Certified correlations of the spin-½ Heisenberg four-leg ladder

Each cell n ∈ ℤ has spins aₙ, bₙ, cₙ and dₙ of length ½ (ħ = 1), and

H = Σₙ [aₙ·aₙ₊₁ + bₙ·bₙ₊₁ + cₙ·cₙ₊₁ + dₙ·dₙ₊₁ − aₙ·bₙ − bₙ·cₙ − cₙ·dₙ].

Bound the mean of O = bₙ·aₙ₊₁, averaged over n, in every ground state, and then other correlations.

Bounds, including those on probabilities, are rounded outwards (lower ones down, upper ones up). Widths and probabilities come from the printed bounds.

The spectrum of O runs from −0.75 to 0.25. A matrix-product state of bond dimension χ = 48 has energy at most U = −2.2289 per cell. A ground state of H is a trial state for H + tΣₙO, so if that operator's energy is at least L(t), then t⟨O⟩ ≥ L(t) − U.

Averaged over translations, any state's density matrix on the consecutive sites c₁, d₁, a₂, b₂, c₂, d₂, a₃, b₃, c₃, d₃, a₄ (written c₁…a₄) has equal marginals on its first and last seven spins. Minimizing the energy over all such matrices, at round values of t picked with hindsight from the optimization below, gives:

t | L(t) | ⟨O⟩
−5 | −3.077 | ≤ 0.170
−2 | −2.518 | ≤ 0.145
−1 | −2.451 | ≤ 0.223
1 | −2.787 | ≥ −0.559
2 | −3.200 | ≥ −0.486
5 | −5.107 | ≥ −0.576

With t optimized for each side, and shown rounded, the interval closes as follows. Each row rests on separate certificates, which are not printed. Widths are fractions of the operator's spectral range.

best cluster tried of each length, by L(0) | L(0) | best t (lower, upper) | ⟨O⟩ | width | time
a₁…d₂ | −3.218 | 5.8, −42 | −0.695 to 0.25 | 95% | 0.1 s
a₁…a₃ | −2.975 | 3.55, −11.3 | −0.658 to 0.243 | 90% | 0.2 s
d₁…a₄ | −2.733 | 2.38, −4.2 | −0.574 to 0.205 | 78% | 0.4 s
c₁…a₄ | −2.537 | 1.84, −2.31 | −0.485 to 0.143 | 63% | 1 s

Without any U, c₁…a₄ allows −0.75 to 0.25; with U = −1.74999 (χ = 1), −0.668 to 0.248; with U = −1.862 (χ = 2), −0.636 to 0.239; with U = −2.019 (χ = 4), −0.582 to 0.211; with U = −2.161 (χ = 8), −0.520 to 0.170.

The same method bounds other means. The last two columns, from the density matrix that gives L(0) and from the trial state, are uncertified.

operator | spectral range | proved on c₁…a₄ | width | at L(0) | trial state
aₙ·aₙ₊₁ | 1 | −0.501 to −0.182 | 32% | −0.480 | −0.413
bₙ·bₙ₊₁ | 1 | −0.75 to −0.264 | 49% | −0.651 | −0.392
aₙ·bₙ | 1 | −0.164 to 0.25 | 41% | 0.154 | 0.206
bₙ·cₙ | 1 | −0.164 to 0.25 | 41% | 0.151 | 0.208
dₙ·aₙ₊₁ | 1 | −0.518 to 0.249 | 77% | −0.074 | −0.145
aₙ·cₙ | 1 | −0.396 to 0.25 | 65% | 0.113 | 0.170
cₙ·aₙ₊₁ | 1 | −0.530 to 0.242 | 77% | −0.119 | −0.174
aₙ·dₙ | 1 | −0.440 to 0.25 | 69% | 0.073 | 0.144
bₙ·aₙ₊₁ | 1 | −0.485 to 0.143 | 63% | −0.176 | −0.229

These averages over n have consequences. The spins bₙ and bₙ₊₁ are entangled for at least some n, as −0.264 < −0.25, the limit for separable states, and form a singlet with mean probability 51.4 to 100.0%. The signs of ⟨aₙ·bₙ⟩, ⟨bₙ·cₙ⟩, ⟨dₙ·aₙ₊₁⟩, ⟨aₙ·cₙ⟩, ⟨cₙ·aₙ₊₁⟩, ⟨aₙ·dₙ⟩ and ⟨bₙ·aₙ₊₁⟩ stay open.